Temple and Schur bounds for Fe₅ as a sulfide-bridged cubane with a dangling site

Sites 1, 4, 5 are Fe³⁺ (s = 5/2); sites 2, 3 are Fe²⁺ (s = 2). H = Σ J Sᵢ·Sⱼ over 7 bonds (model values, cm⁻¹):
J = 220 on 2–4
J = 200 on 1–2, 1–3, 1–4, 3–4, 4–5
J = 150 on 2–3
Bound E(S), the lowest energy of total spin S, and find the ground state's spin.

Bounds are rounded outwards (lower ones down, upper ones up), and the squared elements w and the terms of Schur's sum are rounded up. Errors and differences come from the printed numbers.

With S(…) summing spins, H is H₀ = 150 S₂·S₃ + 200 S₁·S(2,3) + 200 S(1,2,3,5)·S₄ plus V = 20 S₂·S₄. If S(2,3), S(1,2,3) and S(1,2,3,5) have spins a, b and c, H₀ has Kambe's levels ε = −25 a(a+1) + 100 b(b+1) − 100 c(c+1) + 100 S(S+1) − 2650. Also 20 S₂·S₄ ≥ −20×2×(5/2 + 1) = −140.

By Weyl, a sector's nth level is at least its nth ε − 140; ρ is this bound for n = 2. Its first Kambe state has ⟨H⟩ = η ≥ E, where each bond of V adds J × projection factors × the dot product of the groups it joins. V's squared elements w to other states follow from 6j symbols, and only nonzero ones are listed. Temple gives E ≥ η − Σw/(ρ − η) if η < ρ. The Schur complement gives E ≥ L if L < ρ and Σ w/(ε − 140 − L) ≤ η − L.

S = 3/2, 70 multiplets: (a, b, c) = (4, 3/2, 4) at ε = −4400, (3, 3/2, 4) at −4200, (2, 3/2, 4) at −4050, (1, 3/2, 4) at −3950, …
  η = −4400 + 20×(3/8)×(−25/2) = −4493.75, and ρ = −4340.
  To (3, 3/2, 4) at −4200: w = 20²×3375/1792 < 753.4
  To (4, 5/2, 4) at −3900: w = 20²×625/384 < 651.1
  To (3, 1/2, 3) at −3700: w = 20²×1215/1568 < 310
  To (3, 5/2, 4) at −3700: w = 20²×125/2688 < 18.61
  To (4, 3/2, 3) at −3600: w = 20²×2025/1792 < 452.1
  To (3, 3/2, 3) at −3400: w = 20²×1215/12544 < 38.75
  To (4, 5/2, 3) at −3100: w = 20²×25/896 < 11.17
  To (3, 5/2, 3) at −2900: w = 20²×5/6272 < 0.3189
  Temple: E ≥ −4493.75 − 2235.4489/153.75 ≥ −4508.29.
  Schur: L = −4500.99 works, as 753.4/160.99 + 651.1/460.99 + 310/660.99 + 18.61/660.99 + 452.1/760.99 + 38.75/960.99 + 11.17/1260.99 + 0.3189/1460.99 ≤ 4.68 + 1.413 + 0.469 + 0.029 + 0.595 + 0.041 + 0.009 + 0.001 = 7.237 ≤ 7.24.

S = 5/2, 90 multiplets: (a, b, c) = (4, 5/2, 5) at ε = −4400, (3, 5/2, 5) at −4200, (2, 5/2, 5) at −4050, (1, 5/2, 5) at −3950, …
  η = −4400 + 20×(2/7)×(−15) = −31400/7, between −4485.71429 and −4485.71428, and ρ = −4340.
  To (3, 5/2, 5) at −4200: w = 20²×720/343 < 839.651
  To (4, 3/2, 4) at −3900: w = 20²×275/216 < 509.26
  To (3, 3/2, 4) at −3700: w = 20²×55/56 < 392.858
  To (4, 7/2, 5) at −3700: w = 20²×825/784 < 420.919
  To (3, 7/2, 5) at −3500: w = 20²×135/5488 < 9.83966
  To (4, 5/2, 4) at −3400: w = 20²×275/441 < 249.434
  To (3, 5/2, 4) at −3200: w = 20²×220/3087 < 28.5067
  To (4, 7/2, 4) at −2700: w = 20²×275/21168 < 5.19653
  To (3, 7/2, 4) at −2500: w = 20²×5/16464 < 0.121478
  Temple: E ≥ −4485.71429 − 2455.786368/145.71428 ≥ −4502.57.
  Schur: L = −4493.84 works, as 839.651/153.84 + 509.26/453.84 + 392.858/653.84 + 420.919/653.84 + 9.83966/853.84 + 249.434/953.84 + 28.5067/1153.84 + 5.19653/1653.84 + 0.121478/1853.84 ≤ 5.45795 + 1.12212 + 0.60085 + 0.64377 + 0.01153 + 0.26151 + 0.02471 + 0.00315 + 0.00007 = 8.12566 ≤ 8.12571.

Diagonalization certifies −4498.7703 ≤ E(3/2) ≤ −4498.7702. Errors from that upper end, relative to η − E ≈ −4493.75 + 4498.7702 = 5.0202, with Schur and Ritz keeping the lowest Kambe states exactly:
  Weyl: ≥ −4540 (821%)
  Temple: ≥ −4508.29 (190%)
  1 state: ≥ −4500.99 (44%), ≤ −4493.75 (100%)
  2 states: ≥ −4499.10 (6.6%), ≤ −4496.72 (41%)
  3 states: ≥ −4499.06 (5.8%), ≤ −4496.78 (40%)
  5 states: ≥ −4498.91 (2.8%), ≤ −4497.79 (20%)
  10 states: ≥ −4498.781 (0.22%), ≤ −4498.677 (1.9%)
  16 states: ≥ −4498.7715 (0.026%), ≤ −4498.752 (0.36%)
Second-order perturbation theory, −4493.75 − 753.4/200 − 651.1/500 − 310/700 − 18.61/700 − 452.1/800 − 38.75/1000 − 11.17/1300 − 0.3189/1500 ≈ −4499.90, is too low by 23% of η − E.

For other spins Weyl gives E(7/2) ≥ −4340 from (4, 7/2, 6), E(1/2) ≥ −4140 from (3, 1/2, 3), E(9/2) ≥ −3940 from (4, 9/2, 7), and no less for the rest. So S = 3/2 is lowest, by between −4493.84 + 4498.7702 = 4.9302 and −4485.71428 + 4498.7703 = 13.05602 cm⁻¹.